Two-sided bounds on the ionization energies of stannylene

Stannylene, SnH₂, lies in the yz plane, with z pointing from Sn along the bisector of its two equal bonds. It has Sn–H = 1.79 Å and ∠HSnH = 90°. Ĥ is the Coulomb Hamiltonian of 6 electrons (18 more are frozen) in 10 orbitals: 5a₁² 3b₂² 6a₁² of Hartree–Fock (RHF) in def2-TZVP (whose core potential replaces a further 28 electrons, not counted in the labels), and the span of their 7 most occupied MP2 natural virtuals. Its rounded integrals define a finite-basis problem, not the continuum one. Energies are in eV, with totals counted from E(RHF) = −214.475 Eh. The Fock levels are 5a₁ −16.64, 3b₂ −11.05, 6a₁ −8.75, 3b₁ 2.45, 4b₂ 6.79, 7a₁ 10.31, 8a₁ 12.02, 4b₁ 14.34, 9a₁ 14.61 and 5b₂ 16.40. Percentages are uncertified weights of vectors in excitations i → a of the RHF determinant (only the largest are listed).

ψ is the lowest of 1338 ¹A₁ states (in C₂v). Bound the vertical ionization energies I₁ ≤ I₂ ≤ …, counted within each symmetry, to ²A₁ and ²B₂ states of SnH₂⁺ in the same orbitals, with trial spaces of up to n + 1 holes and n particles (1h, 2h1p, …) and sharp floors under higher levels. Bounds are rounded outwards. Widths are taken from the printed bounds; other table entries, intermediate steps and diagnostics use unrounded values.

As exceptions, the intervals for I + ε and comparisons between bounds come from the printed numbers. In the tables, the Ritz value θ₁ is an upper bound, and so is rounded up.

A converged Temple bound fixes ψ's energy at −1.8213. Counted from there, Ritz values θ_j are upper bounds on I_j. Let W be the Gram matrix of their residuals, with W₁₁ = σ₁². Let β_m be level m + 1, rounded down after an untimed diagonalization and proved by a Cholesky factorization, so that I_(m+1) ≥ β_m. If θ_m < β_m, the eigenvalues of the m×m matrix θ_j δ_jk − W_jk/√((β_m − θ_j)(β_m − θ_k)) are lower bounds on I₁ to I_m (Lehmann; Temple for m = 1).

²A₁ has 880 states, beginning with 92% 6a₁ hole, 67% 5a₁ hole, 36% 3b₂ 6a₁ → 4b₂ and 66% 3b₂ 6a₁ → 4b₂, and β₁ = 14.81, β₂ = 18.26 and β₃ = 20.01. The bare 6a₁ hole has θ = 8.748 + 1.821, and 30% of its variance is from 2h1p terms; its largest part is 5.6% 5a₁ 3b₂ → 4b₂. At 3h2p, θ₁ = 8.775, θ₂ = 15.071, W₁₁ = 3.448, W₂₂ = 8.831 and |W₁₂| = 1.006. Temple gives I₁ ≥ 8.775 − 3.448/(14.81 − 8.775) ≈ 8.20. For m = 2 the diagonal is 8.775 − 3.448/9.485 = 8.41 and 15.071 − 8.831/3.189 = 12.30, and the coupling 1.006/√(9.485×3.189) = 0.183, so I₁ ≥ 8.40 and I₂ ≥ 12.31.
space | size | ms | θ₁ | σ₁ | I₁ ≥ (m = 1) | I₁ ≥ (m = 2) | I₁ ≥ (m = 3) | I₂ without β₁
1h | 2 | 2 | 10.57 | 7.12 | −1.40 | – | – | ≤ 18.46
2h1p | 25 | 1 | 9.83 | 5.92 | 2.80 | 2.35 | – | [5.75, 15.99]
3h2p | 147 | 2 | 8.78 | 1.86 | 8.20 | 8.40 | 5.33 | [12.31, 15.08]
4h3p | 442 | 12 | 8.722 | 1.01 | 8.552 | 8.613 | 8.629 | [14.62, 14.85]
5h4p | 754 | 46 | 8.7040 | 0.183 | 8.6984 | 8.7004 | 8.7009 | [14.803, 14.820]
At 4h3p, m = 3 is 1.8 times as tight as Temple. At 3h2p, m = 3 is 5.9 times looser than Temple.

²B₂ has 864 states, beginning with 87% 3b₂ hole, 69% 6a₁² → 4b₂, 83% 3b₂ 6a₁² → 3b₁² and 42% 3b₂² → 4b₂, and β₁ = 16.75, β₂ = 19.42 and β₃ = 20.72. The bare 3b₂ hole has θ = 11.055 + 1.821, and 42% of its variance is from 2h1p terms; its largest part is 7.5% 5a₁ 6a₁ → 4b₂. At 2h1p, Temple gives I₁ ≥ 11.525 − 5.796²/(16.75 − 11.525) ≈ 5.09.
space | size | ms | θ₁ | σ₁ | I₁ ≥ (m = 1) | I₁ ≥ (m = 2) | I₁ ≥ (m = 3)
1h | 1 | 0.8 | 12.88 | 7.69 | −2.41 | – | –
2h1p | 23 | 1 | 11.53 | 5.80 | 5.09 | −18.08 | –
3h2p | 144 | 2 | 10.44 | 2.32 | 9.57 | 9.01 | −178
4h3p | 434 | 11 | 10.33 | 1.14 | 10.12 | 10.18 | 10.00
5h4p | 740 | 49 | 10.3054 | 0.258 | 10.2949 | 10.2979 | 10.2987
At 5h4p, m = 3 is 1.6 times as tight as Temple. At 3h2p, m = 3 is 220 times looser than Temple.

The best bounds, including those from β, compare with Koopmans' theorem (ε is the Fock level, as rounded) as follows, for the distinct tabulated levels enclosed to within 2 eV:
state | largest part | I | width/I | Koopmans' −ε | I + ε
1 ²A₁ | 92% 6a₁ hole | [8.7009, 8.7040] | 0.036% | 8.75 | [−0.0491, −0.0460]
1 ²B₂ | 87% 3b₂ hole | [10.2987, 10.3054] | 0.065% | 11.05 | [−0.7513, −0.7446]
2 ²A₁ | 67% 5a₁ hole | [14.81, 14.820] | 0.067% | 16.64 | [−1.830, −1.820]